Two-electron density-matrix bounds for quintet CrCH₃⁺, (6e, 7o)

The model geometry, chosen for the quintet, is C3v, with these bond lengths in Å: Cr–C 1.99; each C–H 1.11. Angle: H1–C–H2 111°. H is the Coulomb Hamiltonian of 6 electrons in the 7 natural orbitals of a ⁵A′ CASSCF/def2-SVP solution, with 13 inner orbitals (10 a′, 3 a″) kept full. This finite model is defined by its integrals in double precision, and its lower bounds say nothing about the continuum.

Orbitals (Cs labels; main atomic weights; outer means beyond the valence shells):
1 (a′): σ(Cr–C); C 2p 58%, Cr 3d 29%
2 (a″), 3 (a′), 4 (a″), 5 (a′): Cr 3d
6 (a′): σ*(Cr–C); Cr 3d 60%, C 2p 30%
7 (a′): outer Cr d

The determinant Φ with occupations |2111100⟩ and unpaired spins up lies at −1082.4802 hartree. E is H's lowest quintet eigenvalue, in millihartree (mEh) from there, and −E will be called the correlation energy. How closely does each positivity condition bound E, and what does it forbid?

Energy bounds are rounded outwards (lower ones down, upper ones up). The gaps and percentages that follow come from the printed numbers, and are rounded up where marked ≤ and down where marked ≥.

⟨H⟩ is linear in the one- and two-electron density matrices (the moments), so its minimum under conditions that every state obeys is a lower bound, here certified in interval arithmetic. The minimizing moments are called the optimum. With annihilators a, occupations n = a†a and their total N, ⟨B†B⟩ ≥ 0 for any linear combination B of monomials aa (D), a†a† (Q) or a†a (G). For aaa (T1), the three-electron terms cancel in ⟨B†B + BB†⟩ ≥ 0. With S_z = S = 2, the sum rules are ⟨X(N↑ − 5)⟩ = ⟨X(N↓ − 1)⟩ = ⟨XS₊⟩ = 0 for X = 1 or a†a. They fix 10 ↑↑, 5 ↑↓ and 0 ↓↓ electron pairs, and 1, 12 and 15 hole pairs. The 923 distinct moments fill blocks of these sizes.
operators | A′ | A″
D, Q, ΔS_z = 0 | 29 | 20
D, Q, ΔS_z = ±1 | 11 | 10
G, ΔS_z = 0 | 58 | 40
G, ΔS_z = ±1 | 29 | 20
T1, ΔS_z = ±1/2 | 75 | 72
T1, ΔS_z = ±3/2 | 15 | 20

H couples Φ by V = 63 mEh to a function with occupations |1111110⟩ that lies Δ = 377 above it, so those two alone reach about Δ/2 − √(V² + Δ²/4) = −10. Full CI (70 ⁵A′ functions) gives a state Ψ with the leading weights |2111100⟩ 0.9173, |1111110⟩ 0.0398, |0111120⟩ 0.0385, |1111011⟩ 0.0038, |0111021⟩ 0.0003, |0111102⟩ 0.0002 and occupations 1.878, 1.000, 1.000, 1.000, 0.996, 0.121, 0.005. Ψ proves E ≤ −47.2333 and is numerically exact, so a lower bound's gap to that is its own slack. Among cheaper upper bounds, CISD (52 functions) gives −46.78, with excitations counted by orbital occupations.

In the ladder, Pauli caps each spin orbital at one electron. An eigenvalue is the least value of a condition's mean square over B with coefficients of norm 1, and the last column has those below −10⁻⁵ of the next two conditions, at each optimum.
conditions | E ≥ | gap | gap over −E | seconds | eigenvalues
D | −1448 | 1400.7667 | 2966% | 0.4 | Q −2.0, G −8.2
D+Pauli | −629 | 581.7667 | 1232% | 0.4 | Q −1.0, G −2.9
DQ | −77.3 | 30.0667 | 64% | 0.6 | G −0.12, T1 −0.12
DG | −47.512 | 0.2787 | 0.59% | 0.9 | Q −0.0011, T1 −0.0016
DQG | −47.4048 | 0.1715 | 0.36% | 0.8 | T1 −0.00087
DQG+T1 | −47.2334 | 0.0001 | ≤ 0.00022% | 1.3 | –

D alone lets orbital 5 [Cr 3d] hold 2.78 electrons, and Pauli closes 58% of the D gap.

The D+Pauli optimum violates Q, for example on orbitals 4, 5 [Cr 3d]. For B = a†₄↑a†₅↑, B†B = (1−n₄↑)(1−n₅↑) = 1 − n₄↑ − n₅↑ + n₄↑n₅↑ has the rounded mean 0.000 in Ψ, but −0.982 in that optimum. In all, Q closes 95% of the D+Pauli gap. Imposing this inequality alone gives E ≥ −620, or 1.6% of the gain from Q. All of Q on these 2 orbitals gives E ≥ −602, or 4.9% of that gain.

The DQ optimum violates G, for example on orbitals 1 [σ(Cr–C)], 5 [Cr 3d], 6 [σ*(Cr–C)] and 7 [outer Cr d]. Take B₁ = a†₆↑a₁↑, B₂ = a†₁↓a₆↓ and B₃ = a†₅↑a₇↑.
rounded mean of | Ψ | DQ
B₁†B₁ = n₁↑(1−n₆↑) = n₁↑ − n₁↑n₆↑ | 0.931 | 0.884
B₂†B₂ = (1−n₁↓)n₆↓ = n₆↓ − n₁↓n₆↓ | 0.053 | 0.047
B₃†B₃ = (1−n₅↑)n₇↑ = n₇↑ − n₅↑n₇↑ | 0.004 | 0.044
B₁†B₂ = a†₁↑a₆↑a†₁↓a₆↓ = a†₁↑a†₁↓a₆↓a₆↑ | −0.188 | −0.237
B₁†B₃ = a†₁↑a₆↑a†₅↑a₇↑ = a†₁↑a†₅↑a₇↑a₆↑ | 0.048 | 0.194
B₂†B₃ = a†₆↓a₁↓a†₅↑a₇↑ = −a†₅↑a†₆↓a₇↑a₁↓ | −0.009 | −0.002
For B = B₁ + 2B₂ − 2B₃, the last column gives ⟨B†B⟩ = 0.884 + 4×0.047 + 4×0.044 − 4×0.237 − 4×0.194 + 8×0.002 = −0.460, against 0.287 in Ψ. In all, G closes 99.4% of the DQ gap. Imposing this 3×3 block alone gives E ≥ −69.1, or 27% of the gain from G. All of G on these 4 orbitals gives E ≥ −50.60, or 89% of that gain.

The DG optimum violates Q, for example on orbitals 1 [σ(Cr–C)], 2, 4, 5 [Cr 3d], 6 [σ*(Cr–C)] and 7 [outer Cr d]. Take B₁ = a†₆↑a†₇↑, B₂ = a†₁↑a†₅↑ and B₃ = a†₂↑a†₄↑.
rounded mean of | Ψ | DG
B₁†B₁ = (1−n₆↑)(1−n₇↑) = 1 − n₆↑ − n₇↑ + n₆↑n₇↑ | 0.9300 | 0.9294
B₂†B₂ = (1−n₁↑)(1−n₅↑) = 1 − n₁↑ − n₅↑ + n₁↑n₅↑ | 0.0027 | 0.0034
B₃†B₃ = (1−n₂↑)(1−n₄↑) = 1 − n₂↑ − n₄↑ + n₂↑n₄↑ | 0.0000 | 0.0001
B₁†B₂ = a₇↑a₆↑a†₁↑a†₅↑ = a†₁↑a†₅↑a₇↑a₆↑ | 0.0483 | 0.0518
B₁†B₃ = a₇↑a₆↑a†₂↑a†₄↑ = a†₂↑a†₄↑a₇↑a₆↑ | 0.0040 | 0.0056
B₂†B₃ = a₅↑a₁↑a†₂↑a†₄↑ = a†₂↑a†₄↑a₅↑a₁↑ | 0.0002 | −0.0007
For B = B₁ − 11B₂ − 14B₃, the last column gives ⟨B†B⟩ = 0.9294 + 121×0.0034 + 196×0.0001 − 22×0.0518 − 28×0.0056 − 308×0.0007 = −0.1516, against 0.1437 in Ψ. In all, Q closes 38% of the DG gap. Imposing this 3×3 block alone gives E ≥ −47.505, or 6.5% of the gain from Q. All of Q on these 6 orbitals gives E ≥ −47.475, or 35% of that gain.

The DQG optimum violates T1, for example on orbitals 1 [σ(Cr–C)], 5 [Cr 3d], 6 [σ*(Cr–C)] and 7 [outer Cr d]. Take B₁ = a₇↑a₆↓a₆↑, B₂ = a₆↓a₅↑a₁↑ and B₃ = a₆↑a₅↑a₁↓ (braces are anticommutators).
rounded mean of | Ψ | DQG
{B₁†, B₁} = n₆↑n₆↓n₇↑ + (1−n₆↑)(1−n₆↓)(1−n₇↑) = 1 − n₆↑ − n₆↓ − n₇↑ + n₆↑n₆↓ + n₆↑n₇↑ + n₆↓n₇↑ | 0.91758 | 0.91790
{B₂†, B₂} = n₁↑n₅↑n₆↓ + (1−n₁↑)(1−n₅↑)(1−n₆↓) | 0.01513 | 0.01498
{B₃†, B₃} = n₁↓n₅↑n₆↑ + (1−n₁↓)(1−n₅↑)(1−n₆↑) | 0.01480 | 0.01472
{B₁†, B₂} = −[n₆↓ + (1−n₆↓)]a†₆↑a†₇↑a₅↑a₁↑ = −a†₆↑a†₇↑a₅↑a₁↑ | −0.04830 | −0.05064
{B₁†, B₃} = [n₆↑ + (1−n₆↑)]a†₆↓a†₇↑a₅↑a₁↓ = a†₆↓a†₇↑a₅↑a₁↓ | 0.03322 | 0.03662
{B₂†, B₃} = [n₅↑ + (1−n₅↑)]a†₁↑a†₆↓a₆↑a₁↓ = a†₁↑a†₆↓a₆↑a₁↓ | 0.01132 | 0.01118
For B = B₁ + 9B₂ − 9B₃, the last column gives ⟨B†B + BB†⟩ = 0.91790 + 81×0.01498 + 81×0.01472 − 18×0.05064 − 18×0.03662 − 162×0.01118 = −0.05824, against 0.04071 in Ψ. In all, T1 closes 99.9% of the DQG gap. Imposing this 3×3 block alone gives E ≥ −47.3383, or 39% of the gain from T1. All of T1 on these 4 orbitals gives E ≥ −47.2414, or 95% of that gain.

The optima's moments, here and above, are uncertified. In this selection, n with no arrow counts both spins, and S is an orbital's spin.
rounded mean of | Ψ | DQG+T1 | DQG | DQ
n₁ | 1.878 | 1.878 | 1.878 | 1.822
n₂ | 1.000 | 1.000 | 1.000 | 0.999
n₃ | 1.000 | 1.000 | 1.000 | 0.998
n₄ | 1.000 | 1.000 | 1.000 | 0.967
n₅ | 0.996 | 0.996 | 0.996 | 0.999
n₆ | 0.121 | 0.121 | 0.121 | 0.163
n₇ | 0.005 | 0.005 | 0.005 | 0.052
a†₆↑a†₆↓a₁↓a₁↑ | −0.188 | −0.188 | −0.188 | −0.237
a†₇↑a†₇↓a₁↓a₁↑ | −0.013 | −0.013 | −0.013 | −0.024
S₂·S₃ | 0.250 | 0.250 | 0.250 | 0.247
S₂·S₄ | 0.250 | 0.250 | 0.250 | 0.238

So −47.2334 ≤ E ≤ −47.2333. CISD provably holds at least 46.78/47.4048 ≥ 98.6% of the correlation energy by DQG, and 46.78/47.2334 ≥ 99.0% by DQG+T1.